Delsarte–Yudin and Cohn–Woo three-point bounds for 34 axes on ℝP⁶ with the softened repulsion 1/(r² + 0.8)³

N = 34 undirected axes in ℝ⁷ act as classical particles. Two at an angle θ have the distance r = sin θ. The energy E sums 1/(r² + 0.8)³ over all 561 pairs, and E₀ is its minimum.

Bounds are rounded outwards (lower ones down, upper ones up). The percentages that pairs and triples leave or close come from the printed bounds.

With t = cos²θ, a pair has f(t) = 1/(1.8 − t)³. The zonal polynomials of ℝP⁶ are P₁ = (7t − 1)/6, P₂ = (33t² − 18t + 1)/16, P₃ = (143t³ − 143t² + 33t − 1)/32, P₄ = (4199t⁴ − 6188t³ + 2730t² − 364t + 7)/384, … By the addition theorem, each structure factor S_k = 1 + (1/17) Σ_pairs P_k(t) is a sum of squares. For h = Σ c_k P_k,
E = 578 c₀ − 17 h(1) + Σ_pairs (f − h) + 17 Σ_(k≥1) c_k S_k,
so E₀ ≥ 578 c₀ − 17 h(1) if h ≤ f and c₁, c₂, … ≥ 0.

Where should h touch f? The uniform moments are ⟨t^j⟩ = 1/7, 1/21, 5/231, … If S₁ to S_m vanished, a particle's 33 partners would have Σ t^j = 34⟨t^j⟩ − 1 = 27/7, 13/21, −61/231, … up to j = m. Rule m, the Gauss or Radau quadrature for these sums, puts w partners at each root t of a polynomial. As f's derivatives are nonnegative, its Hermite interpolant there is an h ≤ f. Each has c_k ≥ 0, and proves E₀ ≥ 17 Σ w f. The last column is the rule's own 1 + Σ w P_(m+1)(t), which no real configuration can make negative. All entries are calculated from the unrounded t and w.
m | polynomial | t (w) | f(t) | lower bound | S_(m+1)
1 | 77t − 9 | 0.117 (33) | 0.2097 | 117.65 | −0.35
2 | t(81t − 13) | 0 (8.97), 0.160 (24.03) | 0.1715, 0.2269 | 118.846 | 1.6
At m = 3, 99t² + 198t − 25 has a root outside (0, 1). Rule 2 has S₄ = 0.92, S₅ = 0.77, S₆ = 1.3, S₇ = 0.79, S₈ = 1.1, and nothing negative up to k = 14, so by duality those degrees add nothing.

For an explicit h of degree 2, round the nodes to 0, 0.15, 0.15 (doubled where h is tangent). Calculated unrounded and shown to 6 decimals, f's divided differences are
order 0: 0.171468, 0.222612, 0.222612
order 1: 0.34096, 0.404749
order 2: 0.425257
h = 0.171468 + 0.34096t + 0.425257t(t − 0.15)
= 0.171468 + 0.277172t + 0.425257t²
= 0.231314 + 0.436397 P₁ + 0.206185 P₂.
Here f − h = t(t − 0.15)² f⁽³⁾(ξ)/6 ≥ 0, h(1) = 0.873896 and E₀ ≥ 118.84.

Could real particles follow rule 2? Call its shells A, B. The polynomials ℓ_a = Σ ℓ_ak P_k that are 1 on shell a and 0 on the others are 0.1099 − 5.3407 P₁, 0.8901 + 5.3407 P₁. Sums of their products would be uniform averages, so a pair in shell c, at t, would carry 34 Σ ℓ_ak ℓ_bk P_k(t)/n_k − ℓ_a(1)δ_bc − ℓ_b(1)δ_ac triangles with the other sides a and b, where n_k = 1, 27 counts harmonics. The table uses the unrounded t and ℓ.
ab on c | Gram determinant (best signs) | count
AA on A | 1 | 4.886
AB on A | 0.84 | 3.081
BB on A | 0.679 | 20.952
AA on B | 0.84 | 1.15
AB on B | 0.679 | 7.817
BB on B | 0.647 | 15.216
The counts aren't all integers.

For three distinct particles x, y, z let u = x·y, v = x·z, p = y·z − uv and q = (1 − u²)(1 − v²). The zonal polynomials of the azimuths about x become Q₀ = 1, Q₁ = p, Q₂ = (6p² − q)/5, Q₃ = (8p³ − 3pq)/5, Q₄ = (80p⁴ − 48p²q + 3q²)/35, Q₅ = (24p⁵ − 20p³q + 3pq²)/7, … Averaged over triples, for i, j of the parity of k, M_k[i, j] = 32⟨u^i v^j Q_k⟩ + ⟨u^(i+j) (1 − u²)^k⟩ is positive semidefinite, by the same addition theorem, and the Gram determinant requires q ≥ p². A semidefinite program adds this up to total degree D, and interval arithmetic verifies its bound (D = 20 lost precision and is left out).
D | moments | nearest shells t (w) with w > 0.06, uncertified | lower bound | seconds
8 | 14 | 0 (9), 0.16 (24) | no gain | 0.2
12 | 33 | 0 (9), 0.16 (24) | no gain | 0.4
16 | 63 | 0 (9), 0.16 (24) | no gain | 0.9

The best of 1000 numerical descents has, numerically, 34 inequivalent sites, with t from 1×10⁻⁶ to 0.263. Its verified energy gives 118.846 ≤ E₀ ≤ 118.948. Random positions average 134.21, so the correlation energy (the amount that the upper bound saves) is 15.26. Pairs alone leave 0.67% of the correlation energy. Triples close 0% of that at D = 8, 0% at D = 12 and 0% at D = 16, leaving 0.67%.